Five protons and ten neutrons in the 0h11/2 shell with J = 0 and J = 1 pairing: bounds on the lowest I = 45/2, T = 5/2 level

Five protons and ten neutrons occupy one j = 11/2 orbit, a finite basis of 24 states. In MeV,
H = −n₀ − 0.25 n₁,
where n_J counts the pairs of angular momentum J = 0, …, 11 (isospin 1 for even J, 0 for odd). Bound E, the lowest of the eleven levels with total spin I = 45/2 and isospin T = 5/2.

Bounds are rounded outwards (lower ones down, upper ones up), and the certificate's collected terms down. Gaps and percentages come from the printed numbers.

⟨H⟩ depends only on the mean n_J ≥ 0, so minimizing it under any conditions that every state obeys bounds E from below. There are 15·14/2 = 105 pairs, so E ≥ 105·(−1) = −105. Written as a sum over pairs, T² fixes Y = n₀ + n₂ + n₄ + n₆ + n₈ + n₁₀ at T(T + 1)/2 + 3·15·13/8 = 155/2. Likewise I² fixes X = 2 n₁ + 6 n₂ + 12 n₃ + 20 n₄ + 30 n₅ + 42 n₆ + 56 n₇ + 72 n₈ + 90 n₉ + 110 n₁₀ + 132 n₁₁ at I(I + 1) + 15·13·j(j + 1) = 2115/4 + 27885/4 = 7500. These sum rules give −42.32, at n₀ = 931/22, n₁₀ = 387/11 and n₁₁ = 55/2.

The square of the rank-k multipole operator (k = 2, …, 11) can't be negative. Recoupled into pairs, it is G_k = 15 + 2 Σ R_k(J) n_J ≥ 0, with R_k(J) = −12(−1)^J{11/2 11/2 J; 11/2 11/2 k} (a 6j symbol). The isovector one (k ≥ 1) is G′_k = 45 + 2 (Σ_(J even) − 3 Σ_(J odd)) R_k(J) n_J ≥ 0. The nine holes form pairs too. In a channel of w = 2J + 1 (singlet) or 3(2J + 1) (triplet) states, reordering the operators counts h_J = n_J + w(1 − 2·15/24) ≥ 0 of them, so n₀ ≥ 3/4, n₁ ≥ 3/4, n₂ ≥ 15/4, n₃ ≥ 7/4, n₄ ≥ 27/4, n₅ ≥ 11/4, n₆ ≥ 39/4, n₇ ≥ 15/4, n₈ ≥ 51/4, n₉ ≥ 19/4, n₁₀ ≥ 63/4 and n₁₁ ≥ 23/4. The SO(5) quasi-spin Casimir gives n₀ = [(15 − v)(15 − v)/4 + t(t + 1) − 35/4]/12 at seniority v and reduced isospin t. State counting allows (v, t) = (5, 1/2), (7, 5/2) and (7, 3/2), with n₀ = 17/12, 4/3 and 11/12, so 11/12 ≤ n₀ ≤ 17/12.

Of these 35 inequalities the minimum violates 21. Each step imposes the violated one that raises the bound most. Only the closest runners-up are named, and bounds come from the unrounded minima.
1. Imposing n₀ ≤ 17/12 gives E ≥ −8.30, at n₀ = 17/12, n₁ = 55/2, n₈ ≈ 24.32 and n₁₀ ≈ 51.76. In its place, G₇ (which was −74) would give −17.61, G₉ (which was −70) would give −19.68 and G₅ (which was −89) would give −20.71.
2. G′₁₁ = 45 − (1352078 n₀ + 3432198 n₁ + 817190 n₂ + 1470942 n₃ + 245157 n₄ + 302841 n₅ + 33649 n₆ + 26565 n₇ + 1771 n₈ + 759 n₉ + 23 n₁₀ + 3 n₁₁)/676039 is −97.5 there. Imposing G′₁₁ ≥ 0 gives E ≥ −3.49, at n₀ = 17/12, n₁ ≈ 8.27, n₈ ≈ 68.86, n₉ ≈ 19.23 and n₁₀ ≈ 7.22. In its place, G₃ (which was −80) would give −5.05, G′₄ (which was −101) would give −5.55 and G′₂ (which was −134) would give −5.68.
3. Imposing n₂ ≥ 15/4 gives E ≥ −3.27, at n₀ = 17/12, n₁ ≈ 7.38, n₂ = 15/4, n₈ ≈ 60.66, n₉ ≈ 20.12 and n₁₀ ≈ 11.68. In its place, n₃ ≥ 7/4 would give −3.30.
4. Imposing n₃ ≥ 7/4 gives E ≥ −3.08, at n₀ = 17/12, n₁ ≈ 6.63, n₂ = 15/4, n₃ = 7/4, n₈ ≈ 58.80, n₉ ≈ 19.12 and n₁₀ ≈ 13.53. In its place, n₄ ≥ 27/4 would give −3.15.
5. Imposing n₄ ≥ 27/4 gives E ≥ −2.96, at n₀ = 17/12, n₁ ≈ 6.15, n₂ = 15/4, n₃ = 7/4, n₄ = 27/4, n₈ ≈ 43.91, n₉ ≈ 19.60 and n₁₀ ≈ 21.67. In its place, n₅ ≥ 11/4 would give −3.02.
6. Imposing n₅ ≥ 11/4 gives E ≥ −2.90, at n₀ = 17/12, n₁ ≈ 5.91, n₂ = 15/4, n₃ = 7/4, n₄ = 27/4, n₅ = 11/4, n₈ ≈ 40.13, n₉ ≈ 17.09 and n₁₀ ≈ 25.46. In its place, G₇ (which was −18) would give −2.94.
7. G₇ = 15 − (461890 n₀ + 100130 n₁ − 204782 n₂ − 132430 n₃ + 127585 n₄ + 135185 n₅ − 114855 n₆ − 107031 n₇ + 182055 n₈ − 102985 n₉ + 27775 n₁₀ − 3025 n₁₁)/230945 is −18.5 there. Imposing G₇ ≥ 0 gives E ≥ −2.88, at n₀ = 17/12, n₁ ≈ 5.82, n₂ = 15/4, n₃ = 7/4, n₄ = 27/4, n₅ = 11/4, n₆ ≈ 10.23, n₈ ≈ 22.04, n₉ ≈ 17.18 and n₁₀ ≈ 33.32. In its place, n₆ ≥ 39/4 would give −2.88.
8. G₃ = 15 − (6006 n₀ + 4998 n₁ + 3198 n₂ + 1006 n₃ − 1058 n₄ − 2450 n₅ − 2730 n₆ − 1722 n₇ + 294 n₈ + 2358 n₉ + 2574 n₁₀ − 2178 n₁₁)/3003 is −32.4 there. Imposing G₃ ≥ 0 gives E ≥ −2.86, at n₀ = 17/12, n₁ ≈ 5.75, n₂ = 15/4, n₃ = 7/4, n₄ = 27/4, n₅ = 11/4, n₆ ≈ 18.21, n₈ ≈ 21.54, n₉ ≈ 4.94, n₁₀ ≈ 25.84 and n₁₁ ≈ 12.32. In its place, n₁₁ ≥ 23/4 would give −2.87.
9. G₅ = 15 − (14586 n₀ + 8466 n₁ − 102 n₂ − 5950 n₃ − 5695 n₄ − 307 n₅ + 4953 n₆ + 4269 n₇ − 2445 n₈ − 5625 n₉ + 4851 n₁₀ − 1089 n₁₁)/7293 is −4.32 there. Imposing G₅ ≥ 0 gives E ≥ −2.61, at n₀ = 17/12, n₁ ≈ 4.74, n₂ = 15/4, n₃ = 7/4, n₄ = 27/4, n₅ = 11/4, n₆ ≈ 17.89, n₈ ≈ 23.25, n₉ ≈ 7.01, n₁₀ ≈ 24.44 and n₁₁ ≈ 11.25. In its place, G′₂ (which was −47) would give −2.77.
10. G′₂ = 45 + (10010 n₀ − 27510 n₁ + 7562 n₂ − 15990 n₃ + 2690 n₄ + 210 n₅ − 2590 n₆ + 13314 n₇ − 5110 n₈ + 12090 n₉ − 550 n₁₀ − 18150 n₁₁)/5005 is −34 there. Imposing G′₂ ≥ 0 gives E ≥ −2.15, at n₀ = 17/12, n₁ ≈ 2.91, n₂ = 15/4, n₃ = 7/4, n₄ ≈ 26.70, n₅ = 11/4, n₆ ≈ 6.33, n₇ ≈ 5.28, n₉ ≈ 0.147, n₁₀ ≈ 39.31 and n₁₁ ≈ 14.66. In its place, n₇ ≥ 15/4 would give −2.28.
11. Imposing n₆ ≥ 39/4 gains nothing, but moves the minimum to n₀ = 17/12, n₁ ≈ 2.91, n₂ = 15/4, n₃ = 7/4, n₄ ≈ 18.64, n₅ = 11/4, n₆ = 39/4, n₇ ≈ 5.28, n₈ ≈ 10.06, n₉ ≈ 2.76, n₁₀ ≈ 33.88 and n₁₁ ≈ 12.05.
12. Imposing n₈ ≥ 51/4 gains nothing, but moves the minimum to n₀ = 17/12, n₁ ≈ 2.91, n₂ = 15/4, n₃ = 7/4, n₄ ≈ 16.49, n₅ = 11/4, n₆ ≈ 10.66, n₇ ≈ 5.28, n₈ = 51/4, n₉ ≈ 3.46, n₁₀ ≈ 32.43 and n₁₁ ≈ 11.36.
13. Imposing n₉ ≥ 19/4 gains nothing, but moves the minimum to n₀ = 17/12, n₁ ≈ 2.91, n₂ = 15/4, n₃ = 7/4, n₄ ≈ 15.44, n₅ = 11/4, n₆ ≈ 12.41, n₇ ≈ 4.26, n₈ = 51/4, n₉ = 19/4, n₁₀ ≈ 31.74 and n₁₁ ≈ 11.08.
14. G₄ = 15 + (6006 n₀ + 4326 n₁ + 1614 n₂ − 1058 n₃ − 2593 n₄ − 2345 n₅ − 525 n₆ + 1659 n₇ + 2373 n₈ + 333 n₉ − 2871 n₁₀ + 1089 n₁₁)/3003 is −7.6 there. Imposing G₄ ≥ 0 gains nothing, but moves the minimum to n₀ = 17/12, n₁ ≈ 2.91, n₂ = 15/4, n₃ = 7/4, n₄ ≈ 12.84, n₅ = 11/4, n₆ ≈ 12.36, n₇ ≈ 5.16, n₈ ≈ 17.16, n₉ = 19/4, n₁₀ ≈ 29.97 and n₁₁ ≈ 10.18.
15. G′₄ = 45 + (6006 n₀ − 12978 n₁ + 1614 n₂ + 3174 n₃ − 2593 n₄ + 7035 n₅ − 525 n₆ − 4977 n₇ + 2373 n₈ − 999 n₉ − 2871 n₁₀ − 3267 n₁₁)/3003 is −4.0 there. Imposing G′₄ ≥ 0 gains nothing, but moves the minimum to n₀ = 17/12, n₁ ≈ 2.91, n₂ = 15/4, n₃ = 7/4, n₄ ≈ 11.35, n₅ = 11/4, n₆ ≈ 15.61, n₇ ≈ 3.10, n₈ ≈ 16.35, n₉ ≈ 7.15, n₁₀ ≈ 29.02 and n₁₁ ≈ 9.84.
16. Imposing n₇ ≥ 15/4 gains nothing, but moves the minimum to n₀ = 17/12, n₁ ≈ 2.91, n₂ = 15/4, n₃ = 7/4, n₄ ≈ 11.35, n₅ = 11/4, n₆ ≈ 14.78, n₇ = 15/4, n₈ ≈ 17.20, n₉ ≈ 6.55, n₁₀ ≈ 29.00 and n₁₁ ≈ 9.79.
Now all 35 hold, and G′₁₁, n₄ ≥ 27/4, G₇, n₆ ≥ 39/4, n₈ ≥ 51/4, n₉ ≥ 19/4 and G₄ are no longer tight. For a certificate, subtract the conditions with rounded multipliers, collect terms, and give all 105 pairs the lowest coefficient:
H ≥ H − 0.8668 (17/12 − n₀) − 0.06481 h₂ − 0.1265 h₃ − 0.03816 h₅ − 0.03691 G₃ − 0.01749 G₅ − 0.0135 G′₂ − 0.0444 (Y − 155/2) − 0.0008741 (X − 7500)
≥ 7.91463 − 0.09580 n₀ − 0.09582 n₁ − 0.09579 n₂ − 0.09577 n₃ − 0.09580 n₄ − 0.09580 n₅ − 0.09581 n₆ − 0.09579 n₇ − 0.09581 n₈ − 0.09579 n₉ − 0.09580 n₁₀ − 0.09581 n₁₁
≥ 7.91463 − 105·0.09582 ≥ −2.15.
Leaving out one group at a time, the linear program falls to −3.57 without seniority, to −2.78 without the odd-rank G_k, to −2.46 without the hole pairs and to −2.28 without the G′_k, and can spare the even-rank G_k.

Trial states in this sector bound E from above. One of greatest G₂, with n_J ≈ 1.10, 1.02, 5.57, 2.20, 9.77, 3.34, 14.11, 4.75, 19.33, 6.74, 27.62, 9.45, gives E ≤ −1.35. The best I = 45/2, T = 5/2 vector in 28 determinants (50 ms), with n_J ≈ 1.41, 0.90, 5.39, 1.94, 9.29, 3.41, 14.26, 5.09, 19.89, 6.97, 27.26, 9.19, gives E ≤ −1.63. The best vector's excess of 0.52 MeV over −2.15 comes from the certificate's terms (multiplier times value in the unrounded state), led by 0.0135·16.3 for G′₂ (42%), 0.06481·1.64 for h₂ (20%), 0.03691·2.10 for G₃ (15%), 0.01749·2.81 for G₅ (9%) and 0.03816·0.661 for h₅ (5%). The other 9% is rounding and smaller terms.

For O of the form a†a†a† (T1) or a†a†a (T2), the three-body terms of O†O + OO† ≥ 0 cancel, which leaves 61 matrix conditions on the n_J, of size ≤ 12. Step 16 violates 16, above all T2 at rank 7/2 and isospin 1/2. That one implies 4 n₀ − 64 n₁ + 35 n₂ + 32 n₃ − 3 n₄ + 58 n₅ − 11 n₆ + 2 n₇ + 17 n₈ + 33 n₉ − 18 n₁₀ − 15 n₁₁ ≥ 0, where step 16 has −183, and this cut alone gains nothing. With all 61, a minimum (uncertified) has n_J ≈ 1.42, 1.70, 5.09, 1.80, 9.00, 2.76, 14.55, 4.68, 21.06, 7.08, 26.39, 9.50.
conditions | E ≥ | gap | time
sum rules | −42.32 | 4069% | <1 ms
linear program | −2.15 | 52% | 8 ms
+ T1 | −2.15 | 52% | 50 ms
+ T2 | −1.85 | 22% | 0.2 s
Gaps to the upper bound are shares of the 1 MeV spread of the pair energies. So −1.85 ≤ E ≤ −1.63 MeV, with the lower bound from the T2 row, whose own certificate isn't printed.

Nearby spins have these numbers of levels, two lower bounds and upper bound.
I | levels | linear program | + T1, T2 | E ≤
37/2 | 42 | −2.51 | −2.19 | −1.98
39/2 | 33 | −2.48 | −2.16 | −1.95
41/2 | 23 | −2.44 | −2.13 | −1.93
43/2 | 17 | −2.41 | −2.10 | −1.91
45/2 | 11 | −2.15 | −1.85 | −1.63
47/2 | 8 | −2.11 | −1.81 | −1.60
49/2 | 4 | −1.63 | −1.34 | −1.20
51/2 | 3 | −1.59 | −1.30 | −1.10
A further trial vector, of unrestricted spin, puts the lowest T = 5/2 level at or below −3.68. Run on all 28 possible spins, listed or not, the linear program proves that it has I = 11/2, the least bound among the rest being −3.57 at I = 3/2.